Weighted clusters for the spin-1 bilinear-biquadratic model on a six-coordinated trigonal net, J = (1, 0.5), b = 0.5

Spins 1 sit on an infinite six-coordinated trigonal net. Its 3D cell has six sites (A1 to A6), and A3(−1,−1,0) is A3 shifted by (−1,−1,0) cells. Each cell's 18 bonds form two symmetry classes:
class 1, J₁ = 1: A1–A3, A1–A3(−1,−1,0), A1–A4, A1–A4(0,−1,1), A2–A5, A2–A5(0,−1,1), A2–A6(1,0,0), A2–A6(0,0,1), A3–A4(1,0,0), A3–A4(0,0,1), A5–A6, A5–A6(1,1,0) (making separate nets)
class 2, J₂ = 0.5: A1–A2, A1–A6, A2–A3(0,−1,0), A3–A5, A4–A5, A4–A6(0,1,0) (making hexagons)
H = Σ J [Sᵢ·Sⱼ + b (Sᵢ·Sⱼ)²] counts each bond once, with b = 0.5 and ħ = 1. Bound the ground-state energy per site, e.

Bounds are rounded outwards (lower ones down, upper ones up). Unless stated otherwise, gaps and percentages come from the printed numbers.

Let c₁, c₂ be the means of ⟨S·S⟩ over each class and q₁, q₂ those of ⟨(S·S)²⟩ over each class. Then e = 2c₁ + 0.5 c₂ + q₁ + 0.25 q₂. One bond has S·S = −2, −1, 1 at total spin 0, 1, 2, with levels 0, −0.5, 1.5 in class 1; 0, −0.25, 0.75 in class 2. Term by term, e ≥ −2 × 0.5 − 0.25 = −1.2500.

Any state bounds e from above. These repeat a unit along the given cell vectors, perhaps with commuting or disjoint gates on top, so that interval arithmetic can evaluate them on the infinite lattice.
optimized unit | repeated by | e ≤
twelve unentangled spins | (1,1,0) (1,0,−1) (0,1,−1) | 10⁻⁶
two 9-site and one 6-site cluster | (2,0,−2) (1,1,0) (0,1,−1) | −0.0709
two 9-site and one 6-site cluster joined by eight 3-site gates | (2,0,−2) (1,1,0) (0,1,−1) | −0.1239

For Anderson's cluster bound, spread one cell's total couplings, 12 for c₁, 3 for c₂, 6 for q₁ and 1.5 for q₂, over the matching terms in a cluster, to make an operator W. Averaged over its symmetry copies, ⟨W⟩ = 6e in the ground state, so e ≥ λ/6 for its lowest eigenvalue λ. The weights can be tuned, and other terms added with weights that cancel over equivalent places, since neither changes that average. These are six of 50 clusters tried with tuned weights, each the best trade-off of bound and simplicity in its size range, except V, picked as a weaker contrast:
I, A1 with two of its six neighbours and one further site: A1, A2, A6, A5
II, a class-1 bond with three of its ten neighbours: A1, A3, A5, A4, A4(1,0,0)
III, a class-1 bond with five of its ten neighbours: A1, A3, A5, A2, A4, A6, A4(0,−1,1)
IV, A1 with its six neighbours and one further site: A1, A2, A6, A5, A3, A4, A3(−1,−1,0), A4(0,−1,1)
V, a hexagon with two of its 22 neighbours: A1, A3, A2(0,1,0), A5(0,1,0), A6(0,1,0), A4, A5, A1(0,1,0)
VI, A1 with its six neighbours and three further sites: A1, A2, A6, A5, A3, A4, A3(−1,−1,0), A4(0,−1,1), A3(0,−1,0), A4(0,−1,0)

The table has certified lower bounds on e, with the number of free weights in brackets. The gap is from a row's best bound to the best trial state's energy, relative to 1.7906, that state's depth below the infinite-temperature energy 5/3.
cluster | sites | bonds by class | equal weights | tuned weights | added pair terms | added four-site terms | gap | seconds
I | 4 | 2+2 | −0.7726 | none free | none free | none free | 36% | <0.1
II | 5 | 3+2 | −0.6930 | −0.6050 (6) | none free | −0.6050 (7) | 27% | 0.1
III | 7 | 5+4 | −0.4218 | −0.3614 (14) | −0.3545 (22) | −0.3531 (50) | 13% | 2
IV | 8 | 6+4 | −0.3475 | −0.2863 (6) | −0.2767 (10) | −0.2763 (18) | 8.5% | 1
V | 8 | 4+6 | −0.7309 | −0.7171 (2) | −0.6715 (6) | −0.6680 (15) | 30% | 0.8
VI | 10 | 8+6 | −0.4304 | −0.2818 (10) | −0.2694 (20) | not run | 8.1% | 38
On VI, tuned weights close 48% of the gap from −0.4304 and added pair terms 4.0%. The 7 sites of III beat the 8 of V by 0.3149.

Number the sites of VI from 1 to 10. Each row's terms share its weight evenly.
for | terms | equal weight | mean in a ground state of that W | tuned weight
c₁ | 1–5, 1–6 | 3 | −1.111 | 5.52
c₁ | 1–7, 1–8 | 3 | −1.067 | 5.54
c₁ | 2–4, 3–4 | 3 | −1.175 | 0.44
c₁ | 7–10, 8–9 | 3 | −1.298 | 0.5
c₂ | 1–2, 1–3 | 1 | −0.548 | 2.7
c₂ | 2–9, 3–10 | 1 | −1.331 | 0.11
c₂ | 4–5, 4–6 | 1 | −0.824 | 0.19
q₁ | 1–5, 1–6 | 1.5 | 1.946 | 2.7
q₁ | 1–7, 1–8 | 1.5 | 1.870 | 2.65
q₁ | 2–4, 3–4 | 1.5 | 1.775 | 0.31
q₁ | 7–10, 8–9 | 1.5 | 1.934 | 0.34
q₂ | 1–2, 1–3 | 0.5 | 1.622 | 1.2
q₂ | 2–9, 3–10 | 0.5 | 2.151 | 0.09
q₂ | 4–5, 4–6 | 0.5 | 1.793 | 0.21
Equal weights let c₁ be −1.298 on 7–10 but −1.067 on the equivalent 1–7. Tuning gives these two terms the weights 0.25 and 2.8, and both means become −1.158 in a mixture of the tuned W's lowest states. For total Sᶻ = 0, 1, 2, 3, 4, W's lowest levels are −1.6912, −1.6912, −1.6912, −1.6894, −1.6887, and no other sector goes below the least of them. With these rounded weights, interval Cholesky factorization proves W ≥ −1.6912, so e ≥ −0.2819. The table's −0.2818 comes from a separate certificate, with the weights tuned to seven decimals.

That optimum still tells apart operators that the lattice makes equivalent. Added terms equalize the sets (a), (b) and (c) in turn, each the best of up to four tried, using seven of the ten further free weights.
set | added terms | mean just before its turn | weight
(a) | S·S on 1–9, 1–10 | 0.821 | −0.4956
(a) | S·S on 2–3 | 0.971 | 0.0736
(a) | S·S on 5–6 | 0.971 | 0.3827
(a) | S·S on 9–10 | 0.885 | 0.0393
(b) | S·S on 1–4 | 0.865 | −0.5781
(b) | S·S on 2–8, 3–7 | 0.953 | 0.5781
(c) | (S·S)² on 1–9, 1–10 | 1.039 | 0.8693
(c) | (S·S)² on 2–3 | 1.025 | −0.1703
(c) | (S·S)² on 5–6 | 1.024 | −0.5283
(c) | (S·S)² on 9–10 | 1.016 | −0.1707
The 14 earlier weights are now 5.3001, 5.7836, 0.2842, 0.6321, 2.9169, 0.0996, −0.0165, 2.3751, 2.859, 0.2132, 0.5527, 1.2544, 0.1185, 0.1271. With this rounding, W ≥ −1.6231, so e ≥ −0.2706, a gain of 0.0113. With unrounded weights, the three steps bring 59%, 27% and 14% of the gain. The table's −0.2694 comes from a separate certificate, with all 20 free weights tuned to seven decimals.

The best lower bound is the table's entry for VI with added pair terms, whose certificate isn't printed. So −0.2694 ≤ e ≤ −0.1239, which is 0.1239 to 0.2694 below the unentangled state's 0.
uncertified mean | optimum of cluster VI | best trial state | difference × coefficient in e
c₁ | −1.1565 | −1.0925 | 0.1280
c₂ | −1.0208 | −0.9020 | 0.0594
q₁ | 2.0578 | 2.0340 | −0.0238
q₂ | 1.9848 | 1.9129 | −0.0180
The last column adds up to 0.1456, which differs from cluster VI's gap of 0.1455 owing to rounding.

Retuning cluster IV, without added terms, at other values of b gives these bounds, beside its uncertified means:
b | e ≥ | c₁ | c₂ | q₁ | q₂
−0.1 | −3.5003 | −1.22 | −1.02 | 2.27 | 2.03
0.1 | −2.4003 | −1.21 | −1.03 | 2.22 | 2.02
0.3 | −1.3252 | −1.20 | −1.03 | 2.15 | 2.00
0.7 | 0.5867 | −0.81 | −0.55 | 1.38 | 1.55
0.9 | 1.2503 | −0.69 | −0.37 | 1.22 | 1.38
1.3 | 2.3397 | −0.48 | −0.09 | 1.01 | 1.09
Used as a trial state at another b, the original ground state has energy e + (2q₁ + 0.5 q₂)(b − 0.5), which can't be below that row's bound. Since e ≤ −0.1239, b = 0.7 gives 2q₁ + 0.5 q₂ ≥ (0.5867 + 0.1239)/0.2 ≥ 3.553 and b = −0.1 gives 2q₁ + 0.5 q₂ ≤ (−3.5003 + 0.1239)/(−0.6) ≤ 5.628.